Ground state of 23 particles with the Yukawa repulsion exp(−2r)/r in a 2D Mexican-hat trap

23 identical classical particles move in 2 dimensions, each with the energy U = ρ⁴/4 − ρ²/2 at distance ρ from the centre. Each of the 253 pairs adds v = exp(−2r)/r, with r the straight-line distance. Enclose the lowest energy E₀ over all configurations.

Bounds, including the cost of any other n, are rounded outwards (lower ones down, upper ones up). Gaps come from the printed bounds.

The tangent in r² at r = 1.78 gives v ≥ 0.052404 − 0.011498r² (rounded outwards). As Σ_pairs r² ≤ 23 Σρ², each particle is left with U − 0.264454ρ² ≥ −0.58439, and E₀ ≥ −0.2. A regular 23-gon at ρ = 1.52 has the distances 0.414, 0.82, 1.211, 1.58, 1.919, 2.222, 2.484, 2.699, 2.864, 2.976, 3.033. Unrounded, they give v = 1.056, 0.2364, 0.07325, 0.02688, 0.01124, 0.005291, 0.002804, 0.001676, 0.001135, 0.0008730, 0.0007652, with U = 0.17929, so E₀ ≤ 36.7.

The best of 600 numerical descents (2 mirror lines), with its particles grouped by ρ, and with distances and energies from the unrounded positions:
particles | ρ | azimuths φ (°) | nearest r | ΣU | Σv within
1 | 0 | – | 0.913 | 0 | 0
8 | 0.914 | 26 71 116 160 206 251 296 340 | 0.697 | −1.9460 | 3.5060
14 | 1.57 to 1.61 | 0 26 51 77 102 129 154 180 206 231 257 282 309 334 | 0.7 to 0.71 | 4.6809 | 5.6423
Pairs between rows add 1.4062 (1 with 2), 0.3666 (1 with 3), 8.0522 (2 with 3). The total, verified and rounded up, gives E₀ ≤ 21.709.

Let K(x, x′) = Σ_m K_m(ρ, ρ′) cos m(φ − φ′). If each K_m is a positive semidefinite form in a few functions of ρ, then Σ_ij K, with i = j included, is a sum of squares. Subtracting it and sharing the one-body terms among the pairs gives E₀ ≥ 253 min [v − 2K(x, x′) + W(x) + W(x′)] with W = [U − K(x, x)]/22. With functions adapted to the trial configuration above, a semidefinite program picks K at sampled positions, and the minimum is then bounded rigorously on small cells, and far out by the growth of U. Its dual, the relaxed optimum, is a pair distribution that no configuration need have. The table gives its (uncertified) particle count and mean ρ in zones cut midway between the rows above. Gaps are relative to 23a|v′(a)| = 19.5, with a = 0.699 the median nearest distance.
functions for m = 0, 1, … | relaxed optimum | lower bound | gap | seconds
3 2 1 1 1 | 0.81 at 0.25, 9.94 at 1.02, 12.25 at 1.48 | 12.32 | 48% | 6.4
4 3 2 2 2 1 1 | 0.21 at 0.22, 4.35 at 0.65, 18.44 at 1.46 | 17.48 | 22% | 7.0
6 4 4 3 3 3 2 2 1 1 1 | 0.86 at 0.21, 7.13 at 0.86, 15.01 at 1.57 | 21.043 | 3.4% | 10
8 6 6 5 5 4 4 4 3 3 2 2 2 1 1 1 | 1.02 at 0.02, 7.74 at 0.91, 14.24 at 1.58 | 21.640 | 0.35% | 18
10 9 8 7 7 7 6 6 5 5 5 4 4 3 3 3 2 2 2 1 1 1 | 1 at ≈0, 7.76 at 0.91, 14.24 at 1.58 | 21.667 | 0.22% | 40

A harmonic costs nothing on a thin ring where its own sum vanishes. On the trial's largest row, the unrounded angles give Σ_ij cos m(φ − φ′) = 0, 0.0003, 0, 2×10⁻⁶, 0, 0.03, 0, 0.06, 0, 3×10⁻⁶, 0, 0.01, 0, 195.62 for m = 1 to 14. Of the best kernel's gap of 0.042 (with shares from unrounded values), 14% is the trial's Σ_ij K, led by m = 0 (8%). Passing from sampled positions to whole cells loses 65%, and the rest is pairs above the minimum.

The number n of particles with ρ < 0.4375 is 1 in the trial and 1 in the best kernel's relaxed optimum. Once n is fixed, pairs with two, one or no particles there can have separate minima. For n = 1 a new kernel gives 22 × 0.085532 + 231 × 0.085656 ≥ 21.668. One more kernel is made for n = 0 and one for n = 2 to 23 together (132 s in all), and each n takes the best bound from any kernel, the earlier ones included:
n | E, at least
0 | 21.809
1 | 21.668
2 | 21.759
3 | 21.908
4 to 23 | 22.067
Every ground state thus has n = 1, and any other n costs at least 0.05 more. In all, 21.668 ≤ E₀ ≤ 21.709, a gap of 0.21% against the tangent's 112%.